Weighted clusters for the spin-1/2 ring-exchange model on the kagome lattice with bonds across the hexagons, J = (0.5, 1), K = 0.2

Spins 1/2 sit on the infinite kagome lattice with bonds across the hexagons. Its 2D cell has three sites (A1 to A3), and A2(0,1) is A2 shifted by (0,1) cells. Each cell's nine bonds form two symmetry classes:
class 1, J₁ = 0.5: A1–A2, A1–A2(0,1), A1–A3, A1–A3(−1,1), A2–A3, A2–A3(−1,0) (making a connected net)
class 2, J₂ = 1: A1–A1(1,0), A2–A2(1,−1), A3–A3(0,1) (diameters of the hexagons, making chains)
H = Σ J Sᵢ·Sⱼ + K Σ R counts each bond once, with K = 0.2 and ħ = 1. Each cell has a term R on the rings A1–A1(1,0)–A2(1,0)–A3, A1–A1(1,0)–A3(0,1)–A2(0,1), A1–A2–A2(−1,1)–A3(−1,1), A1–A2–A3(−1,0)–A3(−1,1), A1–A2(0,1)–A2(1,0)–A3 and A1–A2(0,1)–A3(0,1)–A3. It is the cyclic permutation of the four spins plus its inverse. Bound the ground-state energy per site, e.

Bounds are rounded outwards (lower ones down, upper ones up), and a tiny safety margin can shift even round values. Unless stated otherwise, gaps and percentages come from the printed numbers.

Let c₁, c₂ be the means of ⟨S·S⟩ over each class and r that of ⟨R⟩ over the rings. Then e = c₁ + c₂ + 0.4 r. One bond has S·S = −3/4, 1/4 at total spin 0, 1, with levels −0.375, 0.125 in class 1; −0.75, 0.25 in class 2. R lies between −2 and 2. Term by term, e ≥ −2 × 0.375 − 0.75 − 2 × 0.4 = −2.3000.

Any state bounds e from above. These repeat a unit along the given cell vectors, perhaps with commuting or disjoint gates on top, so that interval arithmetic can evaluate them on the infinite lattice.
optimized unit | repeated by | e ≤
twelve unentangled spins | (2,0) (0,2) | −0.375 + 10⁻⁶
one 16-site and one 8-site cluster | (2,0) (2,−4) | −0.5058
one 12-site cluster joined by three 4-site gates | (2,0) (0,2) | −0.5596

For Anderson's cluster bound, spread one cell's total couplings, 3 for c₁, 3 for c₂ and 1.2 for r, over the matching terms in a cluster, to make an operator W. Averaged over its symmetry copies, ⟨W⟩ = 3e in the ground state, so e ≥ λ/3 for its lowest eigenvalue λ. The weights can be tuned, and other terms added with weights that cancel over equivalent places, since neither changes that average. These are six of 47 clusters tried with tuned weights, each the best trade-off of bound and simplicity in its size range, except V, picked as a weaker contrast:
I, a square with two of its twelve neighbours: A1, A3, A3(0,1), A1(1,0), A2(1,0), A2(0,1)
II, a square with four of its eleven neighbours: A1, A2, A3(−1,0), A1(−1,0), A2(−1,1), A3(−1,1), A2(1,−1), A3(−1,−1)
III, A1 with its six neighbours and four further sites: A1, A1(1,0), A1(−1,0), A2, A3, A2(0,1), A3(−1,1), A2(1,0), A3(−1,0), A3(0,1), A2(−1,1)
IV, A1 with its six neighbours and six further sites: A1, A1(1,0), A1(−1,0), A1(2,0), A1(−2,0), A2, A3, A2(0,1), A3(−1,1), A2(1,0), A3(−1,0), A3(0,1), A2(−1,1)
V, A1 with four of its six neighbours and eight further sites: A1, A2, A3, A2(0,1), A3(−1,1), A2(1,0), A3(−1,0), A3(0,1), A2(−1,1), A1(0,1), A1(0,−1), A1(1,−1), A1(−1,1)
VI, A1 with its six neighbours and eight further sites: A1, A1(1,0), A1(−1,0), A1(2,0), A1(−2,0), A1(3,0), A1(−3,0), A2, A3, A2(0,1), A3(−1,1), A2(1,0), A3(−1,0), A3(0,1), A2(−1,1)

The table has certified lower bounds on e, with the number of free weights in brackets. The gap is from a row's best bound to the best trial state's energy, relative to 0.6596, that state's depth below the infinite-temperature energy 0.1.
cluster | sites | bonds by class | equal weights | tuned weights | added pair terms | added four-site terms | gap | seconds
I | 6 | 6+3 | −0.9529 | none free | none free | none free | 60% | <0.1
II | 8 | 6+5 | −0.8087 | −0.7715 (8) | −0.7695 (12) | −0.7689 (59) | 32% | 0.2
III | 11 | 14+6 | −0.8593 | −0.7127 (6) | −0.7049 (11) | −0.6897 (58) | 20% | 2
IV | 13 | 14+8 | −0.8181 | −0.6998 (7) | −0.6915 (15) | not run | 20% | 1
V | 13 | 18+6 | −1.0292 | −0.9530 (6) | −0.9512 (15) | not run | 59% | 2
VI | 15 | 14+10 | −0.7968 | −0.6971 (8) | −0.6861 (21) | not run | 19% | 11
On VI, tuned weights close 42% of the gap from −0.7968 and added pair terms 4.6%. The 11 sites of III beat the 13 of V by 0.2615.

Number the sites of IV from 1 to 13. Each row's terms share its weight evenly.
for | terms | equal weight | mean in a ground state of that W | tuned weight
c₁ | 1–6, 1–7, 1–8, 1–9 | 6/7 | −0.021 | 2.13
c₁ | 2–10, 2–12, 3–11, 3–13 | 6/7 | −0.021 | 0.33
c₁ | 6–7, 8–9 | 3/7 | −0.095 | 0.18
c₁ | 6–11, 7–10, 8–12, 9–13 | 6/7 | −0.242 | 0.36
c₂ | 1–2, 1–3 | 0.75 | −0.343 | 2.34
c₂ | 2–4, 3–5 | 0.75 | −0.581 | 0.48
c₂ | 6–13, 7–12, 8–10, 9–11 | 1.5 | −0.645 | 0.18
r | 1–2–10–7, 1–2–12–8, 3–1–6–11, 3–1–9–13 | 0.4 | −0.348 | 0.46
r | 1–6–11–9, 1–6–13–9, 1–8–10–7, 1–8–12–7 | 0.4 | −0.462 | 0.48
r | 2–10–7–12, 2–10–8–12, 3–13–6–11, 3–13–9–11 | 0.4 | −0.462 | 0.26
Equal weights let c₂ be −0.645 on 6–13 but −0.343 on the equivalent 1–2. Tuning gives these two terms the weights 0.045 and 1.2, and both means become −0.409 in a mixture of the tuned W's lowest states. For total Sᶻ = 1/2, 3/2, 5/2, 7/2, 9/2, W's lowest levels are −2.0998, −2.0998, −2.0695, −1.9709, −1.7386, and no other sector goes below the least of them. With these rounded weights, interval Cholesky factorization proves W ≥ −2.0999, so e ≥ −0.7000. The table's −0.6998 comes from a separate certificate, with the weights tuned to seven decimals.

That optimum still tells apart operators that the lattice makes equivalent. Added terms equalize the sets (a), (b) and (c) in turn, each the best of up to four tried, using six of the eight further free weights.
set | added terms | mean just before its turn | weight
(a) | S·S on 2–6, 2–9, 3–7, 3–8 | 0.080 | 0.128
(a) | S·S on 4–10, 4–12, 5–11, 5–13 | 0.104 | 0.127
(a) | S·S on 6–12, 7–13, 8–11, 9–10 | −0.009 | −0.255
(b) | S·S on 1–10, 1–11, 1–12, 1–13 | 0.081 | −0.122
(b) | S·S on 2–7, 2–8, 3–6, 3–9 | 0.100 | 0.355
(b) | S·S on 6–9, 7–8 | 0.044 | −0.284
(b) | S·S on 10–12, 11–13 | 0.049 | 0.051
(c) | S·S on 6–8, 7–9 | −0.078 | −0.103
(c) | S·S on 6–10, 7–11, 8–13, 9–12 | 0.042 | 0.103
The ten earlier weights are now 1.878, 0.634, 0.17, 0.318, 2.378, 0.523, 0.099, 0.502, 0.449, 0.249. With this rounding, W ≥ −2.0770, so e ≥ −0.6924, a gain of 0.0076. With unrounded weights, the three steps bring 36%, 34% and 30% of the gain. The table's −0.6915 comes from a separate certificate, with all 15 free weights tuned to seven decimals.

The best lower bound is the table's entry for VI with added pair terms, whose certificate isn't printed. So −0.6861 ≤ e ≤ −0.5596, which is 0.1846 to 0.3111 below the unentangled state's −0.375. Diagonalizing 18 sites with periods (3,−3) (1,1) gives an uncertified −0.5691.
uncertified mean | optimum of cluster VI | best trial state | difference × coefficient in e
c₁ | −0.1239 | −0.0965 | 0.0274
c₂ | −0.3974 | −0.3944 | 0.0030
r | −0.4120 | −0.1718 | 0.0961
The last column adds up to 0.1265, which is cluster VI's gap.

Retuning cluster IV, without added terms, at other values of K gives these bounds, beside its uncertified means:
K | e ≥ | c₁ | c₂ | r
−0.4 | −1.1001 | 0.25 | 0.25 | 2.00
−0.2 | −0.7222 | −0.18 | −0.27 | 0.68
0 | −0.5986 | −0.16 | −0.43 | −0.04
0.4 | −0.8932 | −0.09 | −0.37 | −0.53
0.6 | −1.1180 | −0.06 | −0.33 | −0.60
1 | −1.6420 | −0.12 | −0.11 | −0.71
Used as a trial state at another K, the original ground state has energy e + (2r)(K − 0.2), which can't be below that row's bound. Since e ≤ −0.5596, K = 1 gives r ≥ (−1.6420 + 0.5596)/1.6 ≥ −0.677 and K = 0 gives r ≤ (−0.5986 + 0.5596)/(−0.4) ≤ 0.098.